How a Zeeman field on O4 polarizes the rest of nitrosoethylene

Nitrosoethylene, C₂H₃NO, is the planar all-trans zigzag CH₂–CH–N–O, numbered 1 to 4 in that order. Its chain bonds lie in the yz plane at ±30° to +y, with the even atoms towards +z, and all its angles are 120°. It has C1–C2 = 1.34, C2–N3 = 1.41, N3–O4 = 1.21 and C–H = 1.09 Å. Ĥ is the Coulomb Hamiltonian of 4 π electrons (26 more are frozen) in 4 orbitals: π₁² π₂² of Hartree–Fock (RHF) in cc-pVDZ, and the 2 virtual π combinations closest to the STO-3G space. Its rounded integrals define a finite-basis problem, not the continuum one. Energies are in Eh, with totals counted from E(RHF) = −206.691 Eh. The Fock levels are π₁ −0.595 (46% on O4), π₂ −0.405, π₃ 0.125 (35% on N3) and π₄ 0.314 (42% on C2). Percentages are uncertified weights of orbitals on atoms and, below, of vectors in excitations i → a of the RHF determinant (only the largest are listed).

ψ is the lowest of 20 ¹A′ states (in Cs), with energy E₀. Let O_b be the π spin S_z on atom b, in Löwdin-orthogonalized projections of the valence STO-3G functions. Adding −εO_a to Ĥ, where a is O4, changes ⟨O_b⟩ by εR_b to first order. Bound R_b, first when b is C2. Bounds are rounded outwards. Widths are taken from the printed bounds; other table entries, intermediate steps and diagnostics use unrounded values.

As an exception, the self-response's ratio to the uncoupled one comes from the printed numbers. Its range is rounded outwards.

R_b = 2⟨f|K⁻¹|g⟩, where K = Ĥ − E₀, and f and g are O_aψ and O_bψ, both triplets. An untimed diagonalization, then verified, supplies ψ and the gap in K ⪰ Δ for each symmetry in which f has a part:
symmetry | states | lowest state | Δ | f consists of | ‖f‖ | ‖g‖ | ⟨f, g⟩
³A′ | 15 | 68% π₂ → π₃ | 0.172 | 59% π₁ → π₃ and 19% π₂ → π₃ | 0.4181 | 0.4051 | 0.0112

For any x and y, with residuals r = f − Kx and s = g − Ky, J = ⟨f, y⟩ + ⟨x, s⟩ is off by ⟨r|K⁻¹|s⟩. As ‖2K⁻¹ − 1/Δ‖ ≤ 1/Δ, R_b lies in 2J + (⟨r, s⟩ ± ‖r‖‖s‖)/Δ (Barnsley–Robinson). With x = y = 0 this is (0.01117 ± 0.4181×0.4051)/0.172 ≈ [−0.92, 1.05]. Taking x = f/ω, with f's mean excitation energy ω = 0.208, and y likewise, gives 0.1957 + (0.01376 ± 0.1076×0.1809)/0.172 ≈ [0.16, 0.39]. Later rows make J stationary in larger spaces: the span of O_cψ over all atoms c, or excitations of the determinant. Widths are relative to the uncertified R_b = 0.289.
x and y | dimension | ms | 2J | centre shift | ± | R_b | relative width | R_a
x = y = 0 | 0 | 0.6 | 0 | 0.065 | 0.985 | [−0.92, 1.05] | 682% | [0.00, 2.04]
x ∝ f, y ∝ g | 1 | 0.7 | 0.196 | 0.08 | 0.113 | [0.16, 0.39] | 80% | [1.68, 1.82]
span of all O_cψ | 3 | 1 | 0.2918 | −0.0045 | 0.0146 | [0.272, 0.302] | 10% | [1.747, 1.783]
singles | 4 | 0.7 | 0.218 | 0.2 | 0.71 | [−0.30, 1.13] | 495% | [1.46, 2.80]
up to doubles | 11 | 0.7 | 0.2 | 0.226 | 0.68 | [−0.26, 1.11] | 474% | [1.52, 2.75]

2J is no bound off the diagonal: it is too high in the row 'span of all O_cψ' and too low in 'x ∝ f, y ∝ g'. The 3 vectors made from the correlated ψ give an interval 46 times narrower than the 11 excitations of the determinant.

For all atoms, beside the uncertified sum over uncoupled RHF orbitals:
b | bonds from O4 | ⟨f, g⟩ | uncoupled | x ∝ f, y ∝ g | span of all O_cψ | first of all the trial spaces to fix the sign
O4 | 0 | 0.1748 | 0.342 | [1.68, 1.82] | [1.747, 1.783] | x ∝ f, y ∝ g
N3 | 1 | −0.1595 | −0.282 | [−1.65, −1.41] | [−1.551, −1.508] | x ∝ f, y ∝ g
C2 | 2 | 0.0112 | 0.003 | [0.16, 0.39] | [0.272, 0.302] | x ∝ f, y ∝ g
C1 | 3 | −0.0266 | −0.063 | [−0.59, −0.44] | [−0.541, −0.504] | x ∝ f, y ∝ g

The signs provably alternate with the number of bonds. By the best bounds on R_a, the self-response is 5.10 to 5.22 times the uncoupled one.